Band minimum with Rashba spin–orbit coupling and a Zeeman term, in a rectangular lattice with plane group p2mg

A spin-½ particle in the infinite plane has H = p² + 0.8 p₁σy − 0.8 p₂σx + 0.2 σz + V, where p₁ and p₂ are the components of −i∇ along ∇x and across it (on the side of ∇y), and

V = −0.8 C₁ − 0.6 C₂ + 0.5 C₃
C₁ = cos y
C₂ = sin x sin y
C₃ = cos 2x cos y

The coordinates are the phases bᵢ·r of the cell's reciprocal basis, so ∇² = ∂x² + 2∂y², with energies in units of ħ²b₁²/2m. Reciprocal vectors G = (h, j) have integer entries, and |G|² = h² + 2j². Bound its least energy E₁ over all Bloch vectors.

Bounds are rounded outwards (lower ones down, upper ones up), and squared distances are rounded up. Percentages come from the printed numbers.

Term by term V ≥ −(0.8×1 + 0.6×1 + 0.5×1) = −1.9, and subdividing the cell proves V ≥ v = −1.44. First bound E₀, the least energy of p² + V, whose eigenfunction is positive and so fully symmetric.

function | t = p² | mean square
f₁ = 1 | 0 | 1
f₂ = cos y | 2 | 1/2
f₃ = sin x sin y | 3 | 1/4
f₄ = cos 2x | 4 | 1/2
f₅ = cos 2x cos y | 6 | 1/4
f₆ = cos 2y | 8 | 1/2
f₇ = sin x sin 2y | 9 | 1/4
f₈ = cos 2x cos 2y | 12 | 1/4

C₁f₁ = f₂
C₂f₁ = f₃
C₃f₁ = f₅
Vf₁ = −0.8 f₂ − 0.6 f₃ + 0.5 f₅
C₁f₂ = (1/2) f₁ + (1/2) f₆
C₂f₂ = (1/2) f₇
C₃f₂ = (1/2) f₄ + (1/2) f₈
Vf₂ = −0.4 f₁ + 0.25 f₄ − 0.4 f₆ − 0.3 f₇ + 0.25 f₈

Orthogonal to f₁ and f₂, p² + V ≥ t + v ≥ 3 − 1.44 = 1.56. So E = −0.213 is a lower bound if the Schur complement of p² + V − E on f₁ and f₂ is nonnegative. Each other function lowers that by at most the product of its couplings over t + v − E, which leaves [[a, b], [b, c]], with
a = 0.213 − 0.09/1.773 − 0.0625/4.773 ≥ 0.1491
c = 1.1065 − 0.03125/2.773 − 0.08/6.773 − 0.0225/7.773 − 0.015625/10.773 ≥ 1.079
b = −0.4
As a > 0 and ac ≥ b², E₀ ≥ −0.213. From above, f₁ + u f₂ has energy (−0.8 u + u²)/(1 + 0.5 u²), and u = 0.37 gives E₀ ≤ −0.148. More functions give −0.1900 ≤ E₀ ≤ −0.1899.

Without V the least energy is min [p² − √(0.64 p² + 0.04)] = −0.2225, so E₁ ≥ −1.663. Multiplying the minimizing spinor plane wave by that eigenfunction gives E₁ ≤ E₀ − 0.2225 ≤ −0.412. Completing squares, H = (p₁ + 0.4σy)² + (p₂ − 0.4σx)² − 0.32 + 0.2σz + V. A gauge field, even a matrix one, can't bring the kinetic energy below that of the spinor's modulus, so this diamagnetic inequality gives E₁ ≥ E₀ − 0.32 − 0.2 ≥ −0.710. Or give a share s of p² to the spin terms and the rest to V, and add the two parts' least energies. These rows include the best of s = 0.1, 0.2, …, 0.9:

s | spin part ≥ | lattice part ≥ | E₁ ≥
0.3 | −0.553 | −0.260 | −0.813
0.5 | −0.352 | −0.339 | −0.691
0.7 | −0.273 | −0.478 | −0.751

V's symmetries, with the spin turned to match and time reversed for each reflection, leave 1/4 of the zone, a quadrilateral with corners Γ = (0, 0), X = (1/2, 0), Y = (0, 1/2) and S = (1/2, 1/2). Keep 86 spinor waves, and use H ≥ p² − 0.8 |p| − 1.64 on the rest, with |p| ≥ |G| − max |k|, in a Schur complement at energy 0.8, to get a lower matrix. Cut the domain into cells, and let μ be the lower matrix's least eigenvalue at k, which is at most the lowest band there. For any point c, μ − |k − c|² is concave in k, so its least value at the corners bounds the whole cell. With rounded entries, eight triangles give E₁ ≥ −0.494:

corners | μ there | c | squared distance to c | least difference
Γ, (0, 1/4), (1/4, 1/4) | −0.439, −0.448, −0.449 | (0.13, 0.13) | 0.051, 0.046, 0.044 | −0.494
Γ, (1/4, 0), (1/8, 1/8) | −0.439, −0.455, −0.449 | (0.16, 0.04) | 0.029, 0.012, 0.016 | −0.468
(0, 1/4), Y, (1/4, 1/4) | −0.448, −0.421, −0.449 | (0.13, 0.35) | 0.037, 0.062, 0.035 | −0.485
(1/8, 1/8), (1/4, 0), (1/4, 1/4) | −0.449, −0.455, −0.449 | (0.25, 0.12) | 0.016, 0.029, 0.034 | −0.484
(1/4, 0), X, (1/4, 1/4) | −0.455, −0.427, −0.449 | (0.32, 0.12) | 0.034, 0.062, 0.039 | −0.489
(1/4, 1/4), Y, S | −0.449, −0.421, −0.362 | (0.19, 0.38) | 0.038, 0.065, 0.125 | −0.487
(1/4, 1/4), X, (1/2, 1/4) | −0.449, −0.427, −0.403 | (0.36, 0.14) | 0.037, 0.059, 0.044 | −0.486
(1/4, 1/4), (1/2, 1/4), S | −0.449, −0.403, −0.362 | (0.32, 0.32) | 0.015, 0.043, 0.098 | −0.464

Ritz's value at (19/64, 0), found by the bisection below, gives E₁ ≤ −0.45501. The slack is the distance to the best upper bound, as a share of E₀ − E₁ ≈ 0.265. Now bisect the worst cell repeatedly, each half keeping its parent's bound if that is better. Here the corner values and distances aren't rounded.

method | E₁ ≥ | slack | time
diamagnetic | −0.710 | 96% | –
sharing, s = 0.5 | −0.691 | 89% | –
two triangles | −0.592 | 52% | 15 ms
eight triangles | −0.491 | 14% | 87 ms
30 triangles | −0.4621 | 2.7% | 0.3 s
120 triangles | −0.45516 | 0.057% | 1.3 s

So −0.45516 ≤ E₁ ≤ −0.45501. At Γ the band is at least −0.439, so the minimum isn't there. The spin terms gain between 1.19 and 1.20 times what they do without V. At other couplings:

spin–orbit terms times | E₀ − E₁ | without V | a near-best k
0.5 | [0.210, 0.211] | 0.200 | (0, 0)
1 | [0.265, 0.266] | 0.223 | (0.30, 0)
1.5 | [0.505, 0.506] | 0.388 | (0.38, 0.50)